Classical Heisenberg spins on the honeycomb lattice, with J₁, J₄ and J₅

The infinite honeycomb lattice consists of the integer points (x, y) with x − y not divisible by 3, with metric R² = x² + xy + y². Each site has a classical unit vector S in three dimensions, and H = Σ J Sᵢ·Sⱼ, counting each pair once, with couplings labelled by symmetry class.

class | R² | example | pairs per site
1 | 1 | (1,0) to (0,1) | 3/2
4 | 7 | (−2,0) to (0,1) | 3
5 | 9 | (−2,0) to (1,0) | 3

Bound the ground-state energy per site, E₀, for (J₁, J₄, J₅) = (−6, 1, 2), (6, −1, 1), (10, −5, −9) and (6, −3, −5).

Decimal bounds are rounded outwards (lower ones down, upper ones up). The field that saturates the spins is rounded up, and gaps come from the printed bounds.

The Luttinger–Tisza method relaxes |S| = 1 on every site to ⟨|S|²⟩ = 1 on average. The energy is then a quadratic form in Fourier modes, so E₀ ≥ min λ(k), where λ is the lowest eigenvalue of Λ = ½ Σ J e^(ik·r), summed over the separations r from one sublattice to another. Here k·r = ux + vy, and the sublattices are those of (0,1) and (1,0). The nonzero upper entries are
Λ₁₁ = Λ₂₂ = J₅(cos 3u + cos(3u−3v) + cos 3v)
Λ₁₂ = (1/2)J₁(e^(i(u−v)) + e^(iv) + e^(−iu)) + (1/2)J₄(e^(i(3u−2v)) + e^(i(2u−3v)) + e^(i(u+2v)) + e^(i(−u+3v)) + e^(i(−2u−v)) + e^(i(−3u+v)))

Symmetric points of the zone, with some exact eigenvalues, are:
k₁ = (0°, 0°): (6J₅ − 3J₁ − 6J₄)/2, (3J₁ + 6J₄ + 6J₅)/2
k₂ = (120°, 0°): 3J₅ (×2)
k₃ = (120°, 60°): (−J₁ − 2J₄ − 2J₅)/2, (J₁ + 2J₄ − 2J₅)/2

For (−6, 1, 2), in terms of each class's mean C = ⟨Sᵢ·Sⱼ⟩, the energy per site is E = −9C₁ + 3C₄ + 6C₅ ≥ −18. A squared sum of the spins a, b, c, … of a cluster is never negative, and averaging it over the cluster's symmetry images constrains these means. Brackets give the classes of its pairs. Elaborate squares can do better than simple ones, but are listed only where they match the best bound from λ.
On the 4-site cluster a (1,0), b (2,0), c (0,1), d (3,1) [ab, ac in class 1; bc, bd in a further class 2, with R² = 3; ad in 4; cd in 5], L₁ = ⟨|2a − b − c + d|²⟩ = 7 − 8C₁ + 4C₄ − 2C₅ ≥ 0.
On the equilateral triangle a (0,1), b (3,1), c (0,4) [all pairs in class 5], ⟨|a + b + c|²⟩ = 3 + 6C₅, so L₂ = 1 + 2C₅ ≥ 0. So E + 12 = (3/4)L₁ + (15/4)L₂ + 3(1 − C₁) ≥ 0.
In floating point, λ = 0, 6, −4 at the symmetric points. The least found is −9.6701, at k = (35°, −35°). A grid of N steps along each reciprocal period misses at most B(2π/N)²/8, where B sums bounds on Λ's second derivatives in those phases. With B = 112/3, the grids N = 8, 64, 8192 (refined only where needed, in interval arithmetic) have the least λ = −9.2111, −9.6641, −9.67006, and so prove E₀ ≥ −12.1, −9.710, −9.6701, in 0.2 s.
Coplanar spins at azimuth k·r + φ on the site at r (one φ for each sublattice), with k = (35°, −35°), φ = (0°, −4.2°), all at polar angle 90° (as whenever none is given), have C = (0.65327, −0.34109, −0.46122) and E ≤ −9.6700. So −9.6701 ≤ E₀ ≤ −9.6700. Relative to the size of the upper bound, the gaps were 86% (bonds), 24% (squares) and 0.0010% (Luttinger–Tisza, all from the grid and rounding). The lower bound used only ⟨|S|²⟩ = 1, so it holds for every mode. The uniform mode has eigenvalue 0, so at magnetization M, E ≥ −9.6701 + 9.6701M², and a field h ≥ 19.35, which adds −hM, saturates the spins.

For (6, −1, 1), E = 9C₁ − 3C₄ + 3C₅ ≥ −15.
On the sites of L₁, L₃ = ⟨|2a + b + c − d|²⟩ = 7 + 8C₁ − 4C₄ − 2C₅ ≥ 0. So E + 21/2 = (9/4)L₂ + (3/4)L₃ + 3(1 + C₁) ≥ 0.
Here λ = −3, 3, −3 at the symmetric points. The least found is −8.3306, at k = (33.1°, −33.1°). With B = 76/3, the grids N = 8, 64, 8192 have the least λ = −8.2111, −8.3256, −8.33056, and so prove E₀ ≥ −10.2, −8.357, −8.3306.
Coplanar spins with k = (33.1°, −33.1°), φ = (0°, 175.9°) have C = (−0.68700, 0.29220, −0.42366) and E ≤ −8.3305. So −8.3306 ≤ E₀ ≤ −8.3305. The gaps were 80% (bonds), 26% (squares) and 0.0012% (Luttinger–Tisza, all from the grid and rounding).

For (10, −5, −9), E = 15C₁ − 15C₄ − 27C₅ ≥ −57.
On (−2,0), (1,0), (0,1) [bc in 1; ac in 4; ab in 5], L₄ = ⟨|b + c − a|²⟩ = 3 + 2C₁ − 2C₄ − 2C₅ ≥ 0. So E + 69/2 = (15/2)L₄ + 12(1 − C₅) ≥ 0.
Here λ = −27, −27, 9 at the symmetric points. The least found is −27.6757, at k = (114°, 0°). With B = 484/3, the grids N = 8, 64, 8192 have the least λ = −27, −27.6326, −27.6757, and so prove E₀ ≥ −39.5, −27.83, −27.6758.
Coplanar spins with k = (114°, 0°), φ = (0°, 180°) have C = (−0.062176, 0.041604, 0.967371) and E ≤ −27.6757. So −27.6758 ≤ E₀ ≤ −27.6757. The gaps were 106% (bonds), 25% (squares) and 0.00036% (Luttinger–Tisza, all from the grid and rounding).

For (6, −3, −5), E = 9C₁ − 9C₄ − 15C₅ ≥ −33. Better, E + 39/2 = (9/2)L₄ + 6(1 − C₅) ≥ 0.
Here λ = −15, −15, 5 at the symmetric points. The least found is −15.4484, at k = (113.4°, 0°). With B = 92, the grids N = 8, 64, 8192 have the least λ = −15, −15.4404, −15.44836, and so prove E₀ ≥ −22.1, −15.56, −15.4484.
Coplanar spins with k = (113.4°, 0°), φ = (0°, 180°) have C = (−0.068568, 0.046938, 0.960587) and E ≤ −15.4483. So −15.4484 ≤ E₀ ≤ −15.4483. The gaps were 114% (bonds), 26% (squares) and 0.00065% (Luttinger–Tisza, all from the grid and rounding).